The mixture A₄B in a one-dimensional trap, with Gaussian forces

Four bosons A of mass 6 and one particle B of mass 1 move in ℝ, each with p²/2m + ½mx² (ħ = ω = 1). A pair at distance r has V = exp(−r²/2.25) for AA and V = −4 exp(−r²/2.25) for AB. E is the ground-state energy.

Bounds, including those on the pairs' levels, are rounded outwards (lower ones down, upper ones up). The gap and percentages come from the printed numbers.

The total mass is 24 + 1 = 25. Post's identity makes H − 1/2 a sum of pair terms ½wp² + ½kr² + V, with k = mm′/25 and w = (m + m′)²/(25mm′). Bazley's projection certifies their levels.
pair | number | k | w | √(wk) | first order | level ≥
AA | 6 | 36/25 | 4/25 | 0.4800 | 0.2400 + 0.9333 | 1.1635
AB | 4 | 6/25 | 49/150 | 0.2800 | 0.1400 − 3.2460 | −3.4687
So E ≥ 0.5 + 6 × 1.1635 − 4 × 3.4687 = −6.3938.

The internal kinetic energy of A₄ can be reshared, since any normalized mix of pᵢ − P/N, pⱼ − P′/N′ and two species' relative momentum is conjugate to r, with P and P′ their total momenta. A share s from N bosons of total mass M gives like pairs w = 4s/M, and n unlike pairs √w = Σ√(s(N − 1)²/Mn) + √((M + M′)²/25MM′n). A gives 0.49 (was 24/25) to AA and 0.51 (was 1/25) to AB (0.23 s to optimize).
pair | w, rounded down | √(wk) | first order | level ≥
AA | 0.49 × 1/6 ≥ 0.081666 | 0.3429 | 0.1715 + 0.9509 | 1.1144
AB | [√(0.51 × 3/32) + √(25/96)]² ≥ 0.53139 | 0.3571 | 0.1786 − 3.1034 | −3.3312
Now E ≥ 0.5 + 6 × 1.1144 − 4 × 3.3312 = −6.1384.

From above take exp(−½Σar²), with a = 1.3 for AA and 0.85 for AB. A pair has ⟨r²⟩ = (1/2)R and ⟨exp(−r²/2.25)⟩ = (1 + R/2.25)^(−1/2), where R is its resistance in a network of conductances a. Modes within A have stiffness 4 × 1.3 + 1 × 0.85 = 6.05. Energies are rounded up.
pair | R | (1/4)a(1/m + 1/m′) | (1/4)kR | ⟨V⟩ | all such pairs
AA | 2/6.05 ≈ 0.33058 | 0.108334 | 0.119009 | 0.933755 | 6.966588
AB | (3/4)/6.05 + 1/3.400 ≈ 0.4180846 | 0.247917 | 0.025086 | −3.673258 | −13.601020
With the centre of mass, E ≤ −6.1344.

So −6.1384 ≤ E ≤ −6.1344. The gap 0.0040 is 0.020% of the trial state's Σ|⟨V⟩| = 20.3, and resharing closed 98% of Post's. Gaussians of the unrounded widths overshoot the reshared levels by totals of 0.0008 for AA and 0.0031 for AB, leaving 0.0001 for the trial state's extra kinetic energy and rounding. Attraction wins, as E is below the free 2.5. Without the trap this state has internal energy −7.448 or less, so some of the atoms bind by themselves.

Changing only AB gives:
V for AB | A's share to AB | Post | reshared | upper
4 exp(−r²/2.25) | 0.27 | 12.727 | 12.801 | 16.760
−2 exp(−r²/2.25) | 0.34 | 1.010 | 1.123 | 1.129
−8 exp(−r²/2.25) | 0.69 | −21.526 | −21.004 | −20.999